Can one electron bind eight equal nuclei as a cube? Bounding the critical charge with a few certificates

An electron moves around these fixed nuclei, whose positions in bohr are R times these (x, y, z):
  1: charge 1 at (0.5, 0.5, 0.5)
  2: charge 1 at (−0.5, 0.5, 0.5)
  3: charge 1 at (−0.5, −0.5, 0.5)
  4: charge 1 at (0.5, −0.5, 0.5)
  5: charge 1 at (0.5, 0.5, −0.5)
  6: charge 1 at (−0.5, 0.5, −0.5)
  7: charge 1 at (−0.5, −0.5, −0.5)
  8: charge 1 at (0.5, −0.5, −0.5)
E(R) is the ground-state energy. In atomic units, without the constant repulsion between the nuclei, H = −∇²/2 + V, where V is the sum over the nuclei of −(charge)/(distance from the nucleus). Write Δ for ∇².

The nuclei repel with an energy C/R, where C, the sum of their inverse distances at R = 1, is just over 22.794. If every nucleus has charge Z ≤ 2 instead, and all distances are divided by Z, the total energy is Z²(E(R) + ZC/R). An atom and bare nuclei far apart have −Z²/2. So the shape is bound only if
  ZC < −R(E(R) + 1/2).
Variational calculations with many Gaussians find the right side largest near R = 2, where E ≈ −3.9653 makes it 6.931 (computed). So the condition can be met up to about Z = 0.304. The task is to prove, without a basis set, that the right side is at most K = 7.1 for every R up to 10.

A few values of R are enough. With lengths in units of R, R²H is the kinetic energy plus R times a fixed potential, so R²E(R) is a minimum of linear functions of R. It is therefore concave, and lies above its chords. It is 0 at R = 0. The claim is that it lies above the parabola −R²/2 − KR. If a proved bound E ≥ e puts it above by a margin
  m = R²(1/2 + e) + KR,
call √(2m) that point's radius. The chord between two points R₁ < R₂ stays above the parabola if R₂ − R₁ is at most the sum of their radii, since the tangent from each point touches the parabola one radius away. So it is enough to cover the range from 0 to 10 with intervals of these radii, the last of them centred at 10 or beyond.

The local energy of φ = exp(−S) is
  W = Hφ/φ = V + ΔS/2 − |∇S|²/2.
For any state ψ, integration by parts gives ⟨ψ|H − W|ψ⟩ = ∫|∇ψ − ψ∇φ/φ|²/2 ≥ 0, so E ≥ inf W (Barta's inequality). Here S must be finite inside the region. It may have cusps, but no kink across a surface, which would add a delta function to W. “Proved” means that W ≥ the bound was verified for all configurations by interval arithmetic on boxes, with 1/r as a coordinate far away, and with each pole bounded through its coefficient. Proved bounds on E, and their radii, are rounded down.

Terms that are alike share a coefficient, and are written as sums:
  Σ is over all the nuclei
  Σ_K is over the pairs (1, 2), (1, 4), (1, 5), (2, 3), (2, 6), (3, 4), (3, 7), (4, 8), (5, 6), (5, 8), (6, 7) and (7, 8), 1.0R apart
  Σ_L is over the pairs (1, 3), (1, 6), (1, 8), (2, 4), (2, 5), (2, 7), (3, 6), (3, 8), (4, 5), (4, 7), (5, 7) and (6, 8), 1.4R apart
  Σ_U is over the triples (1, 3, 6), (1, 3, 8), (1, 6, 8), (2, 4, 5), (2, 4, 7), (2, 5, 7), (3, 6, 8) and (4, 5, 7)
Inside a sum, a, b and d are the electron's distances from the first, second and third nucleus. So |∇a| = 1 and Δa = 2/a, and c = ∇a·∇b is the cosine of the angle between the directions to the two nuclei. Also r² = x² + y² + z².

Each new term in S comes from a scan of simple ones, with constants sized from the charges and the variational calculation at that R. Every candidate in turn is added, with all the coefficients roughly optimized, and one is picked by how much of the gap to the computed E it closes, with a penalty for its length. The other candidates shown are sampled afterwards, favouring those that gain, but leaving out any that beat it or nearly tie.

Round 1. Try R = 0.6. There E ≈ −10.29 (computed), which would allow a radius of 1.2. With only the term Σ(a), S loses too much of the margin. Try about 13 candidates for another term, including these:
  term | best bound | radius
  ln(Σ(exp(−0.8a))) | −10.69 | 1.1
  ln(Σ(exp(−2a))) | −10.47 | 1.2
  ln(Σ(1/(3 + a)⁴)) | −10.73 | 1.1
Keep ln(Σ(exp(−2a))).
With S = 0.2 Σ(a) − 1.1 ln(Σ(exp(−2a))), E ≥ −10.6 is proved.
So m = 0.6²(1/2 − 10.6) + 7.1×0.6 ≈ 0.624, and the radius is at least 1.11, which reaches from 0 to 1.71. The intervals now reach R = 1.71.

Round 2. Step beyond the intervals by about the last radius, and try R = 2.7. There E ≈ −3.054 (computed), which would allow a radius of 1.1. The terms so far give at best −3.41 (computed), which loses too much of the margin. Try about 80 candidates for another term, including these:
  term | best bound | radius
  Σ_K(ln(a² + b²)) | −3.38 | none
  ln(Σ(exp(−a))) | −3.14 | none
  ln(Σ(exp(−0.8a))) | −3.15 | none
  Σ_U(abd/(a + b + d)²) | −3.40 | none
Keep ln(Σ(exp(−a))). That is still too low, so try about 70 candidates for another term, including these:
  term | best bound | radius
  Σ_L(ab/(0.5 + a + b)) | −3.091 | 0.75
  Σ_U(abd/(a + b + d)³) | −3.088 | 0.78
  Σ_L(ab/(2 + a + b)) | −3.096 | 0.70
  Σ_L((a − b)⁴) | −3.084 | 0.82
Keep Σ_L((a − b)⁴).
With S = 0.14 Σ(a) + 0.01 ln(Σ(exp(−2a))) − 0.8 ln(Σ(exp(−a))) − 0.0005 Σ_L((a − b)⁴), E ≥ −3.087 is proved.
So m = 2.7²(1/2 − 3.087) + 7.1×2.7 ≈ 0.311, and the radius is at least 0.78, which reaches from 1.92 to 3.48. That leaves a hole between 1.71 and 1.92.

Round 3. Try R = 1.8, inside the hole. There E ≈ −4.339 (computed), which would allow a radius of 0.83.
With S = 0.118 Σ(a) + 0.02 ln(Σ(exp(−2a))) − 1.4 ln(Σ(exp(−a))) − 0.0011 Σ_L((a − b)⁴), E ≥ −4.38 is proved.
So m = 1.8²(1/2 − 4.38) + 7.1×1.8 ≈ 0.209, and the radius is at least 0.64, which reaches from 1.16 to 2.44. The intervals now reach R = 3.48.

Round 4. Step beyond the intervals by about the last radius, and try R = 4. There E ≈ −2.157 (computed), which would allow a radius of 1.9.
With S = 0.12 Σ(a) + 0.02 ln(Σ(exp(−2a))) − 0.6 ln(Σ(exp(−a))) − 0.0002 Σ_L((a − b)⁴), E ≥ −2.191 is proved.
So m = 4²(1/2 − 2.191) + 7.1×4 ≈ 1.34, and the radius is at least 1.63, which reaches from 2.37 to 5.63. The intervals now reach R = 5.63.

Round 5. Step beyond the intervals by about the last radius, and try R = 7. There E ≈ −1.349 (computed), which would allow a radius of 4.0.
With S = 0.077 Σ(a) + 0.08 ln(Σ(exp(−2a))) − 0.8 ln(Σ(exp(−a))) − 0.00003 Σ_L((a − b)⁴), E ≥ −1.396 is proved.
So m = 7²(1/2 − 1.396) + 7.1×7 ≈ 5.80, and the radius is at least 3.4, which reaches from 3.6 to 10.4. The intervals now reach R = 10.4.

Round 6. The end of the range needs a certificate of its own, so try R = 10. There E ≈ −1.074 (computed), which would allow a radius of 5.2.
With S = 0.052 Σ(a) + 0.09 ln(Σ(exp(−2a))) − 0.9 ln(Σ(exp(−a))) − 0.000008 Σ_L((a − b)⁴), E ≥ −1.11 is proved.
So m = 10²(1/2 − 1.11) + 7.1×10 ≈ 10.0, and the radius is at least 4.47, which reaches from 5.53 to 14.47. The intervals now reach R = 14.47.

These 6 certificates prove E(R) ≥ −1/2 − 7.1/R for all R ≤ 10. So at none of those sizes can one electron bind this shape if 0.312 ≤ Z ≤ 2, where the lower end is just over K/C. In particular, H₈⁷⁺ is not bound in this shape at any of these sizes.